Delsarte–Yudin bounds for 55 axes on ℝP³ with the Gaussian core exp(−12r²)

N = 55 undirected axes in ℝ⁴ act as classical particles. Two at an angle θ have the distance r = sin θ. (As unit quaternions they are orientations of a rigid body, and θ is half the rotation angle.) The energy E sums exp(−12r²) over all 1485 pairs, and E₀ is its minimum.

Bounds are rounded outwards (lower ones down, upper ones up). Gaps come from the printed bounds, and shares of the gap are rounded so that they add up.

With t = cos²θ, a pair has f(t) = exp(12t − 12). The zonal polynomials of ℝP³ are P₁ = (4t − 1)/3, P₂ = (16t² − 12t + 1)/5, P₃ = (64t³ − 80t² + 24t − 1)/7, P₄ = (256t⁴ − 448t³ + 240t² − 40t + 1)/9, P₅ = (1024t⁵ − 2304t⁴ + 1792t³ − 560t² + 60t − 1)/11, … By the addition theorem, each structure factor S_k = 1 + (2/55) Σ_pairs P_k(t) is a sum of squares. For h = Σ c_k P_k,
E = 1512.5 c₀ − 27.5 h(1) + Σ_pairs (f − h) + 27.5 Σ_(k≥1) c_k S_k,
so E₀ ≥ 1512.5 c₀ − 27.5 h(1) if h ≤ f and c₁, c₂, … ≥ 0.

Where should h touch f? The uniform moments are ⟨t^j⟩ = 1/4, 1/8, 5/64, 7/128, 21/512, … If S₁ to S_m vanished, a particle's 54 partners would have Σ t^j = 55⟨t^j⟩ − 1 = 51/4, 47/8, 211/64, 257/128, 643/512, … up to j = m. Rule m, the Gauss or Radau quadrature for these sums, puts w partners at each root t of a polynomial. As f's derivatives are nonnegative, its Hermite interpolant there is an h ≤ f. Each has c_k ≥ 0, and proves E₀ ≥ 27.5 Σ w f. The last column is the rule's own 1 + Σ w P_(m+1)(t), which no real configuration can make negative. All entries are calculated from the unrounded t and w.
m | polynomial | t (w) | f(t) | lower bound | S_(m+1)
1 | 72t − 17 | 0.236 (54) | 0.0001045 | 0.15 | −9.2
2 | t(102t − 47) | 0 (26.33), 0.461 (27.67) | 6.144×10⁻⁶, 0.001548 | 1.18 | −5.4
3 | 144t² − 96t + 7 | 1/12 (37.5), 7/12 (16.5) | 1.670×10⁻⁵, 0.006738 | 3.07 | −2.7
4 | t(560t² − 464t + 69) | 0 (15.94), 0.194 (25.88), 0.634 (12.17) | 6.144×10⁻⁶, 6.321×10⁻⁵, 0.01242 | 4.207 | 0.14
At m = 5, 1280t³ − 1040t² + 144t + 1 has a root outside (0, 1). Rule 4 has S₆ = 5.6, S₇ = −2.1, S₈ = 0.92, S₉ = 1.0, S₁₀ = 1.2.

For an explicit h of degree 4, round the nodes to 0, 0.2, 0.2, 0.65, 0.65 (doubled where h is tangent). Calculated unrounded and shown to 6 decimals, f's divided differences are
order 0: 0.000006, 0.000068, 0.000068, 0.014996, 0.014996
order 1: 0.000308, 0.000813, 0.033173, 0.179947
order 2: 0.002524, 0.071912, 0.326164
order 3: 0.10675, 0.565006
order 4: 0.705009
h = 0.000006 + 0.000308t + 0.002524t(t − 0.2) + 0.10675t(t − 0.2)² + 0.705009t(t − 0.2)²(t − 0.65)
= 0.000006 − 0.014257t + 0.171327t² − 0.633509t³ + 0.705009t⁴
= 0.00692 + 0.049748 P₁ + 0.081469 P₂ + 0.065653 P₃ + 0.024785 P₄.
Here f − h = t(t − 0.2)²(t − 0.65)² f⁽⁵⁾(ξ)/120 ≥ 0, h(1) = 0.228575 and E₀ ≥ 4.18.

Rule 4 violates S₇ ≥ 0. Linear programs go further, with h ≤ f proved in interval arithmetic.
degree | k > 4 held at S_k ≈ 0 | nearest shells t (w) with w ≥ 0.01, uncertified | lower bound | next S_k ≤ −0.002 (k ≤ 18) | seconds
7 | 7 | 0.014 (19.29), 0.216 (22.95), 0.639 (11.76) | 4.292 | S₈ = −1.2 | 0.06
8 | 7, 8 | 0.091 (12.66), 0.249 (17.16), 0.642 (11.4) | 4.352 | S₁₁ = −0.035 | 0.06
11 | 7, 8, 11 | 0.091 (12.63), 0.25 (17.11), 0.642 (11.4) | 4.353 | – | 0.06

The best of 1000 numerical descents has, numerically, 34 kinds of site, with t from 0 to 0.696. Its verified energy gives 4.353 ≤ E₀ ≤ 4.529. Relative to the upper bound, the gap is 97% at degree 1, 74% at 2, 32% at 3, 7.1% at 4, 5.2% at 7, 3.9% at 8 and 3.9% at 11.

Of the remaining gap of 0.176, Σ (f − h) supplies 48.9% (all shares are uncertified, and from unrounded values). Here the trial's pairs are assigned to the relaxed optimum's nearest shell in t:
r | partners, relaxed | partners, trial | share of gap
0.598 | 11.4 | 11.42 | 41.2%
0.866 | 17.1 | 16.95 | 7.3%
0.953 | 12.6 | 11.89 | 0.3%
1.000 | 12.9 | 13.75 | 0.1%
The S_k supply 51.1%. Forbidding P_k at degree 11 adds the last column to the relative gap. A 0 means zero within the solvers' tolerance.
k | c_k | relaxed S_k | trial S_k | share of gap | loss
1 | 0.0465 | 0 | 0.010 | 7.5% | 96%
2 | 0.0742 | 0 | 0.0032 | 3.7% | 89%
3 | 0.0584 | 0 | 0.0081 | 7.4% | 64%
4 | 0.0215 | 0 | 0.037 | 12.7% | 26%
5 | 0 | 0.67 | 0.78 | 0% | 0
6 | 0 | 3.9 | 3.5 | 0% | 0
7 | 0.00390 | 0 | 0.18 | 11.3% | 3.2%
8 | 0.00234 | 0 | 0.17 | 6.4% | 1.3%
9 | 0 | 0.24 | 0.45 | 0% | 0
10 | 0 | 2.9 | 2.1 | 0% | 0
11 | 0.000191 | 0 | 0.70 | 2.1% | 0.0039%

No slack term can exceed the gap, so a ground state has every r ≥ 0.32 (by interval bounds on the last f − h; the trial's least is 0.551) and S₁ ≤ 0.176/(27.5c₁) ≤ 0.14.